Order of two Bloch levels at Γ in a hexagonal lattice with plane group p6

A particle in the infinite continuum has H = −∇² + V, with

V = 0.3 C₁ − 0.5 C₂
C₁ = cos(2x − y) + cos(x − 2y) + cos(x + y)
C₂ = cos(3x − 2y) + cos(2x + y) + cos(x − 3y)

The coordinates are the phases bᵢ·r of the cell's reciprocal basis, so ∇² = ∂x² + ∂x∂y + ∂y², with energies in units of ħ²b₁²/2m. Reciprocal vectors G = (h, j) have integer entries, and |G|² = h² + hj + j².

At Bloch vector k = (0, 0), sector A is odd under (x, y) → (y, −x + y). Sector B is even under (y, −x + y). Bound their lowest levels, E_A and E_B, and Δ = E_B − E_A.

Bounds and percentage ranges are rounded outwards (lower limits down, upper ones up). Percentages, and bounds on Δ for this V, come from the printed numbers.

Term by term V ≥ −(0.3×3 + 0.5×3) = −2.4, and subdividing the cell proves V ≥ v = −1.69.

Sector A has symmetrized waves of kinetic energy 1, 3, 4, …, of which eleven are needed.

function | kinetic energy t | mean square
f₁ = sin x − sin y − sin(x − y) | 1 | 3/2
f₂ = sin(2x − y) − sin(x − 2y) − sin(x + y) | 3 | 3/2
f₃ = sin 2x − sin 2y − sin(2x − 2y) | 4 | 3/2
f₄ = sin(3x − y) − sin(2x − 3y) − sin(x + 2y) | 7 | 3/2
f₅ = sin(3x − 2y) − sin(2x + y) − sin(x − 3y) | 7 | 3/2
f₆ = sin 3x − sin 3y − sin(3x − 3y) | 9 | 3/2
f₇ = sin(4x − 2y) − sin(2x − 4y) − sin(2x + 2y) | 12 | 3/2
f₈ = sin(4x − y) − sin(3x − 4y) − sin(x + 3y) | 13 | 3/2
f₉ = sin(4x − 3y) − sin(3x + y) − sin(x − 4y) | 13 | 3/2
f₁₀ = sin(5x − 2y) − sin(3x − 5y) − sin(2x + 3y) | 19 | 3/2
f₁₁ = sin(5x − 4y) − sin(4x + y) − sin(x − 5y) | 21 | 3/2

C₁f₁ = f₁ − f₃ + (1/2) f₄ − (1/2) f₅
C₂f₁ = (1/2) f₂ + (1/2) f₃ − (1/2) f₄ − (1/2) f₆ + (1/2) f₇ − (1/2) f₉
Vf₁ = 0.3 f₁ − 0.25 f₂ − 0.55 f₃ + 0.4 f₄ − 0.15 f₅ + 0.25 f₆ − 0.25 f₇ + 0.25 f₉
C₁f₃ = −f₁ − (1/2) f₄ + (1/2) f₅ + (1/2) f₈ − (1/2) f₉
C₂f₃ = (1/2) f₁ + (1/2) f₂ − (1/2) f₆ − (1/2) f₈ + (1/2) f₁₀ − (1/2) f₁₁
Vf₃ = −0.55 f₁ − 0.25 f₂ − 0.15 f₄ + 0.15 f₅ + 0.25 f₆ + 0.4 f₈ − 0.15 f₉ − 0.25 f₁₀ + 0.25 f₁₁

So f₁ has energy θ = 1 + 0.3 = 1.3, and squared couplings (after normalization) w₂ = 0.25² = 0.0625, w₃ = 0.55² = 0.3025, w₄ = 0.4² = 0.16, w₅ = 0.15² = 0.0225, w₆ = 0.25² = 0.0625, w₇ = 0.25² = 0.0625 and w₉ = 0.25² = 0.0625. Orthogonal to f₁ and f₃, H ≥ t + v ≥ 3 − 1.69 = 1.31. So E = 0.911 is a lower bound if the Schur complement of H − E on f₁ and f₃ is nonnegative. Each other function lowers that by at most the product of its couplings over t + v − E, which leaves 3/2 × [[a, b], [b, c]], with
a = 0.389 − 0.0625/0.399 − 0.1825/4.399 − 0.0625/6.399 − 0.0625/9.399 − 0.0625/10.399 ≥ 0.1684
c = 3.089 − 0.0625/0.399 − 0.045/4.399 − 0.0625/6.399 − 0.1825/10.399 − 0.0625/16.399 − 0.0625/18.399 ≥ 2.8876
|b| = |−0.55 − 0.0625/0.399 + 0.0825/4.399 − 0.0625/6.399 + 0.0375/10.399| ≤ 0.6941
As a > 0 and ac ≥ b², E_A ≥ 0.911. From above, f₁ + u f₃ has energy (1.3 − 1.1 u + 4 u²)/(1 + u²), and u = 0.2 gives E_A ≤ 1.193.

Sector B starts at t = 0, 1, 3, …, of which eleven are needed.

function | t | mean square
g₁ = 1 | 0 | 1
g₂ = cos x + cos y + cos(x − y) | 1 | 3/2
g₃ = cos(2x − y) + cos(x − 2y) + cos(x + y) | 3 | 3/2
g₄ = cos 2x + cos 2y + cos(2x − 2y) | 4 | 3/2
g₅ = cos(3x − y) + cos(2x − 3y) + cos(x + 2y) | 7 | 3/2
g₆ = cos(3x − 2y) + cos(2x + y) + cos(x − 3y) | 7 | 3/2
g₇ = cos(4x − y) + cos(3x − 4y) + cos(x + 3y) | 13 | 3/2
g₈ = cos 4x + cos 4y + cos(4x − 4y) | 16 | 3/2
g₉ = cos(5x − 3y) + cos(3x + 2y) + cos(2x − 5y) | 19 | 3/2
g₁₀ = cos(5x − y) + cos(4x − 5y) + cos(x + 4y) | 21 | 3/2
g₁₁ = cos(6x − 4y) + cos(4x + 2y) + cos(2x − 6y) | 28 | 3/2

C₁g₁ = g₃
C₂g₁ = g₆
Vg₁ = 0.3 g₃ − 0.5 g₆
C₁g₆ = (1/2) g₂ + (1/2) g₄ + (1/2) g₅ + (1/2) g₇ + (1/2) g₈ + (1/2) g₉
C₂g₆ = (3/2) g₁ + g₆ + g₁₀ + (1/2) g₁₁
Vg₆ = −0.75 g₁ + 0.15 g₂ + 0.15 g₄ + 0.15 g₅ − 0.5 g₆ + 0.15 g₇ + 0.15 g₈ + 0.15 g₉ − 0.5 g₁₀ − 0.25 g₁₁

Here θ = 0, and w₃ = 0.3²×(3/2) = 0.135 and w₆ = 0.5²×(3/2) = 0.375. Keeping g₁ and g₆, with E = −0.694 below 1 − 1.69:
a = 0.694 − 0.135/2.004 ≥ 0.6266
c = 10.791 − 0.03375/0.004 − 0.03375/3.004 − 0.03375/6.004 − 0.03375/12.004 − 0.03375/15.004 − 0.03375/18.004 − 0.375/20.004 − 0.09375/27.004 ≥ 2.3074
b = −0.75
As a > 0 and ac ≥ b², E_B ≥ −0.694. From above, g₁ + u g₆ has energy (−1.5 u + 9.75 u²)/(1 + 1.5 u²), and u = 0.076 gives E_B ≤ −0.057.

So far −1.887 ≤ Δ ≤ −0.968, which already puts B lower. Now let P project on a sector's n functions of least kinetic energy, listed above or not. Ritz's upper bound ignores the rest. Schur's lower bound keeps the couplings to them, but lowers V to −1.69 among them. Aronszajn's lowers W = V + 1.69 ≥ 0 to WP(PWP)⁻¹PW, and also bounds the second level, which Temple's inequality needs.

sector | n | Ritz (upper) | Schur | Aronszajn | Temple | (upper − best lower)/splitting | time
A | 1 | 1.30 | 0.87 | 0.93 | −4.48 | 31% | 3 ms
A | 3 | 1.137 | 1.070 | 1.073 | 0.897 | 5.4% | 3 ms
A | 7 | 1.0923 | 1.0850 | 1.0851 | 1.0428 | 0.61% | 3 ms
A | 16 | 1.085878 | 1.085860 | 1.085860 | 1.085587 | 0.0015% | 4 ms
B | 1 | 0.00 | −0.70 | −0.70 | no bound | 59% | 3 ms
B | 3 | −0.040 | −0.111 | −0.108 | −0.336 | 5.7% | 3 ms
B | 7 | −0.09849 | −0.09902 | −0.09901 | −0.10448 | 0.044% | 3 ms
B | 16 | −0.098942 | −0.098967 | −0.098966 | −0.099400 | 0.0020% | 3 ms

Hence −1.184844 ≤ Δ ≤ −1.184802, and B is lower. Among all the levels at this k (uncertified), E_A is band 6 and E_B is band 1.

First-order perturbation theory gives Δ = −1.3. Second order gives 1.3 − 0.0625/2 − 0.3025/3 − 0.1825/6 − 0.0625/8 − 0.0625/11 − 0.0625/12 ≈ 1.11880 for A, which is provably too high, by about 2.8% of |Δ|. For B it gives 0 − 0.135/3 − 0.375/7 ≈ −0.09857, which is provably too high, by 0.031% to 0.034% of |Δ|.

By Hellmann–Feynman, ⟨C⟩ is a level's slope in that term's amplitude. Every term has mean 0 in g₁. The means in the converged states are uncertified, and the last column is proved.

term | mean in f₁ | in state A | in state B | Δ without the term
C₁ | 1 | 0.45 | −0.26 | [−0.967, −0.966]
C₂ | 0 | 0.58 | 0.24 | [−1.31, −1.30]